Order of two Bloch levels at Γ in a body-centred orthorhombic lattice with space group Ibam

A particle in the infinite continuum has H = −∇² + V, with

V = −C₁ + C₂ − C₃
C₁ = cos x cos y
C₂ = cos x cos y cos 2z
C₃ = sin 2x sin y cos z

The coordinates are the phases bᵢ·r of the conventional cell's reciprocal basis, so ∇² = ∂x² + 1.5∂y² + 0.5∂z², with energies in units of ħ²b₁²/2m. Reciprocal vectors G = (h, j, l) have integer entries with h + j + l even, and |G|² = h² + 1.5j² + 0.5l².

At Bloch vector k = (0, 0, 0), sector A is even under (x, y, z) → (−x, y, −z + π), and odd under (−x, y, z + π) and (x, −y, z + π). Sector B is even under (−x, y, z + π) and (−x, −y, −z), and odd under (x, −y, z + π). Bound their lowest levels, E_A and E_B, and Δ = E_B − E_A.

Bounds are rounded outwards (lower ones down, upper ones up), and each term in a sum's upper bound is rounded up. Percentages and bounds on Δ come from the printed numbers.

Term by term V ≥ −(1×1 + 1×1 + 1×1) = −3, and subdividing the cell proves V ≥ v = −2.01.

Sector A has symmetrized waves of kinetic energy 1.5, 2, 4.5, …, of which seven are needed.

function | kinetic energy t | mean square
f₁ = cos x sin z | 1.5 | 1/4
f₂ = cos y sin z | 2 | 1/4
f₃ = sin x sin y sin 2z | 4.5 | 1/8
f₄ = cos 2x cos y sin z | 6 | 1/8
f₅ = cos y sin 3z | 6 | 1/4
f₆ = cos 2x cos y sin 3z | 10 | 1/8
f₇ = sin 3x sin y sin 2z | 12.5 | 1/8

C₁f₁ = (1/2) f₂ + (1/2) f₄
C₂f₁ = −(1/4) f₂ − (1/4) f₄ + (1/4) f₅ + (1/4) f₆
C₃f₁ = (1/4) f₃ + (1/4) f₇
Vf₁ = −0.75 f₂ − 0.25 f₃ − 0.75 f₄ + 0.25 f₅ + 0.25 f₆ − 0.25 f₇

So f₁ has energy θ = 1.5, and squared couplings (after normalization) w₂ = 0.75² = 0.5625, w₃ = 0.25²/2 = 0.03125, w₄ = 0.75²/2 = 0.28125, w₅ = 0.25² = 0.0625, w₆ = 0.25²/2 = 0.03125 and w₇ = 0.25²/2 = 0.03125. W = V − v is nonnegative with mean 2.01 in f₁, so Cauchy–Schwarz gives W ≥ |Wf₁⟩⟨Wf₁|/⟨f₁, Wf₁⟩ (Aronszajn). This rank-one term lifts the lowest level of −∇² + v from −0.51 to at least E, for any E between that and the next level, −0.01, at which Σ w/(t + v − E) ≤ 2.01²/(E + 0.51) − 2.01. At E = −0.09 the left side is 0.5625/0.08 + 0.03125/2.58 + 0.34375/4.08 + 0.03125/8.08 + 0.03125/10.58 ≤ 7.032 + 0.013 + 0.085 + 0.004 + 0.003 = 7.137 and the right is at least 7.609, so E_A ≥ −0.09. V averages 0 in f₂, so f₁ + u f₂ has energy (1.5 − 1.5 u + 2 u²)/(1 + u²), and u = 0.72 gives E_A ≤ 0.96.

Sector B starts at t = 1.5, 4.5, 5.5, …, of which five are needed.

function | t | mean square
g₁ = sin x sin z | 1.5 | 1/4
g₂ = cos x sin y sin 2z | 4.5 | 1/8
g₃ = sin 2x cos y sin z | 6 | 1/8
g₄ = sin 2x cos y sin 3z | 10 | 1/8
g₅ = cos 3x sin y sin 2z | 12.5 | 1/8

C₁g₁ = (1/2) g₃
C₂g₁ = −(1/4) g₃ + (1/4) g₄
C₃g₁ = (1/4) g₂ − (1/4) g₅
Vg₁ = −0.25 g₂ − 0.75 g₃ + 0.25 g₄ + 0.25 g₅

Here θ = 1.5, and w₂ = 0.25²/2 = 0.03125, w₃ = 0.75²/2 = 0.28125, w₄ = 0.25²/2 = 0.03125 and w₅ = 0.25²/2 = 0.03125. Now W has mean 2.01, and E = 1.36 lies between −0.51 and 2.49. The sum is 0.03125/1.13 + 0.28125/2.63 + 0.03125/6.63 + 0.03125/9.13 ≤ 0.028 + 0.107 + 0.005 + 0.004 = 0.144, against 2.01²/1.87 − 2.01 ≥ 0.15, so E_B ≥ 1.36. V averages 0 in g₃, so g₁ + u g₃ has energy (1.5 − 0.75 u + 3 u²)/(1 + 0.5 u²), and u = 0.16 gives E_B ≤ 1.44.

So far 0.4 ≤ Δ ≤ 1.53, which already puts A lower. Now let P project on a sector's n functions of least kinetic energy, listed above or not. Ritz's upper bound ignores the rest. Schur's lower bound keeps the couplings to them, but lowers V to −2.01 among them. Aronszajn's lowers W = V + 2.01 ≥ 0 to WP(PWP)⁻¹PW, and also bounds the second level, which Temple's inequality needs.

sector | n | Ritz (upper) | Schur | Aronszajn | Temple | (upper − best lower)/splitting | time
A | 1 | 1.50 | −0.34 | −0.09 | −4.93 | 293% | 5 ms
A | 3 | 0.954 | 0.846 | 0.854 | 0.667 | 18% | 4 ms
A | 7 | 0.8848 | 0.8754 | 0.8756 | 0.8354 | 1.7% | 5 ms
A | 17 | 0.87717 | 0.87692 | 0.87693 | 0.87505 | 0.044% | 8 ms
A | 39 | 0.8769532 | 0.8769512 | 0.8769512 | 0.8769213 | 0.00037% | 9 ms
B | 1 | 1.50 | 1.35 | 1.36 | 1.13 | 26% | 5 ms
B | 3 | 1.49 | 1.37 | 1.38 | 1.36 | 20% | 5 ms
B | 7 | 1.4272 | 1.4187 | 1.4188 | 1.4054 | 1.5% | 6 ms
B | 16 | 1.420517 | 1.420448 | 1.420449 | 1.420127 | 0.013% | 6 ms
B | 36 | 1.4204571 | 1.4204551 | 1.4204551 | 1.4204404 | 0.00037% | 8 ms

Hence 0.5435019 ≤ Δ ≤ 0.5435059, and A is lower. Among all the levels at this k (uncertified), E_A is band 2 and E_B is band 5.

First-order perturbation theory gives Δ = 0, missing the splitting. Second order gives 1.5 − 0.5625/0.5 − 0.03125/3 − 0.34375/4.5 − 0.03125/8.5 − 0.03125/11 ≈ 0.281677 for A, which is provably too low, by about 110% of |Δ|. For B it gives 1.5 − 0.03125/3 − 0.28125/4.5 − 0.03125/8.5 − 0.03125/11 ≈ 1.420566, which is provably too high, by about 0.020% of |Δ|.

Against E_A ≈ 0.87695, at n = 7 the Ritz value, 0.88474, is 0.00779 too high and the Schur bound, 0.87544, is 0.00151 too low. The omitted part of the state has mean kinetic energy 11 and mean potential −0.4 (uncertified), where the bound assumes −2.01. Giving every omitted function the least of their kinetic energies, 9.5, makes the Schur bound 0.87301, which multiplies its error by 2.6. Using the floor −3 instead makes the Schur bound 0.87415, which multiplies its error by 1.9.